CH₃ torsion in 2-ethylfuran: the A–E splitting

The CH₃ group of 2-ethylfuran (SMILES CCc1ccco1), with the dihedral O–C–C–C near 60°, turns about its C–C bond. In cm⁻¹, on 2π-periodic functions,

H = −5.39 d²/dφ² + V, V = 1124(1 − cos 3φ)/2 + 7(1 − cos 6φ)/2.

V was fitted to MP2/def2-TZVP energies along a relaxed scan, and F = 5.39 comes from the reduced moment of inertia; the rounded numbers define H.

H mixes the waves exp(imφ) only within a class of m modulo 3. Let E_A and E_E be the lowest levels for m ≡ 0 and m ≡ 1, and bound δ = E_E − E_A. All claims are about this model, not about experiment.

Bounds, including derived ones, are rounded outwards (lower ones down, upper ones up). Widths, ratios and the difference of two Ritz values come from the printed numbers.

With c = cos 3φ, V = 569 − 562c − 7c² ≥ 0. The positive function exp(bc) has local energy Hψ/ψ = V + 48.51(bc − b²(1 − c²)). At b = 2.3 that is 312.3821 − 450.427c + 249.6179c², least at c = 0.902, so by Barta's inequality both levels are at least 109.18.

In plane waves the diagonal is 5.39m² + 565.5, and m is coupled to m ± 3 by −281 and to m ± 6 by −1.75. For E_E keep the 5 waves m = −5, −2, 1, 4, 7, whose diagonal entries are 700.25, 587.06, 570.89, 651.74, 829.61. The lowest eigenvector of this block is about (0.275, 0.556, 0.630, 0.434, 0.175), and gives E_E ≤ 128.2.

Since V ≥ 0 and E_E ≤ 128.2, on the omitted waves H − E_E is at least the diagonal matrix 5.39m² − 128.2, which is 216.76 at m = −8, 410.8 at m = 10, 523.99 at m = −11 and 782.71 at m = 13, and larger beyond. Eliminating them (a Schur complement) therefore takes at most Σₘ H_am H_mb/(5.39m² − 128.2) from the block, as a matrix in a and b. The corners lose 281²/216.76 + 1.75²/523.99 = 364.28 at m = −5 and 281²/410.8 + 1.75²/782.71 = 192.22 at m = 7; the off-diagonal entries beside them lose 2.27 and 1.20, and the diagonal loses 0.0141 at m = −2 and 0.00745 at m = 4. With 58.8 subtracted from its diagonal, the lowered block has the positive pivots 277.2, 238.7, 177.1, 140.5, 0.48. So E_E ≥ 58.8.

Keeping more waves of least |m| in each class gives (fewer than 3 do not bound δ, and are left out):

waves | E_A | E_E | δ | width/final δ | time
3 | [−23774, 191] | ≤ 195.1 | no bound | – | 6 ms
5 | [87.6, 126.2] | [58.8, 128.2] | [−68, 41] | 1.1×10⁷ | 20 ms
7 | [113.9, 115.9] | [113.2, 116.3] | [−2.7, 2.4] | 530000 | 30 ms
9 | [114.848, 114.917] | [114.82, 114.95] | [−0.10, 0.11] | 22000 | 50 ms
11 | [114.8709, 114.8725] | [114.8705, 114.8736] | [−0.0020, 0.0027] | 490 | 60 ms
13 | [114.871331, 114.871352] | [114.871335, 114.871382] | [−1.7×10⁻⁵, 5.1×10⁻⁵] | 7.1 | 90 ms
15 | [114.87133564, 114.87133582] | [114.87134522, 114.87134568] | [0.940×10⁻⁵, 1.004×10⁻⁵] | 0.066 | 100 ms
17 | [114.87133566809, 114.87133566906] | [114.8713453030, 114.8713453059] | [9.6339×10⁻⁶, 9.6379×10⁻⁶] | 0.00042 | 200 ms
19 | [114.871335668211, 114.871335668215] | [114.871345303397, 114.871345303411] | [9.635182×10⁻⁶, 9.635200×10⁻⁶] | 1.9×10⁻⁶ | 200 ms

With 3 waves the omitted floor, 134.75 at |m| = 5, is not above the rounded upper bound 195.1, so E_E has no Schur bound. Barta's bound misses E_A by 5.7, or 590000 times δ, and the Schur bound overtakes it with 7 waves. The two levels' brackets separate with 15 waves. The difference of two Ritz values is no bound: with 13 waves it is 3.0×10⁻⁵. For 2-ethylfuran the splitting is 288.85 to 288.86 kHz, 1.79×10⁻⁶ of the free rotor's value 5.39 cm⁻¹.

Changing one thing at a time:

change | waves | E_A | δ | lower end/9.635182×10⁻⁶
CD₃ (F = 2.75) | 25 | [82.741, 82.742] | [3.620×10⁻⁹, 3.621×10⁻⁹] | 0.000376
CT₃ (F = 1.88) | 29 | [68.657, 68.658] | [1.143×10⁻¹¹, 1.144×10⁻¹¹] | 1.19×10⁻⁶
cos 6φ term dropped | 19 | [113.63, 113.64] | [1.01569×10⁻⁵, 1.01570×10⁻⁵] | 1.05
coefficient 1124 lowered to 960 | 17 | [106.09, 106.10] | [3.662×10⁻⁵, 3.663×10⁻⁵] | 3.80
coefficient 1124 raised to 1300 | 19 | [123.61, 123.62] | [2.528×10⁻⁶, 2.529×10⁻⁶] | 0.262

Without the term in cos 6φ H is Mathieu's operator with q = 1124/48.51 ≈ 23.1705. The deep-well formula 291.06·√(2/π)·q^(3/4)·exp(−4√q) gives 1.066×10⁻⁵, which is 1.05 times the certified 1.01569×10⁻⁵.

Gaps and ratios use the printed bounds unless stated. Intermediate decimals and uncertified values are each rounded from full precision. The final splitting is the row with 19 waves.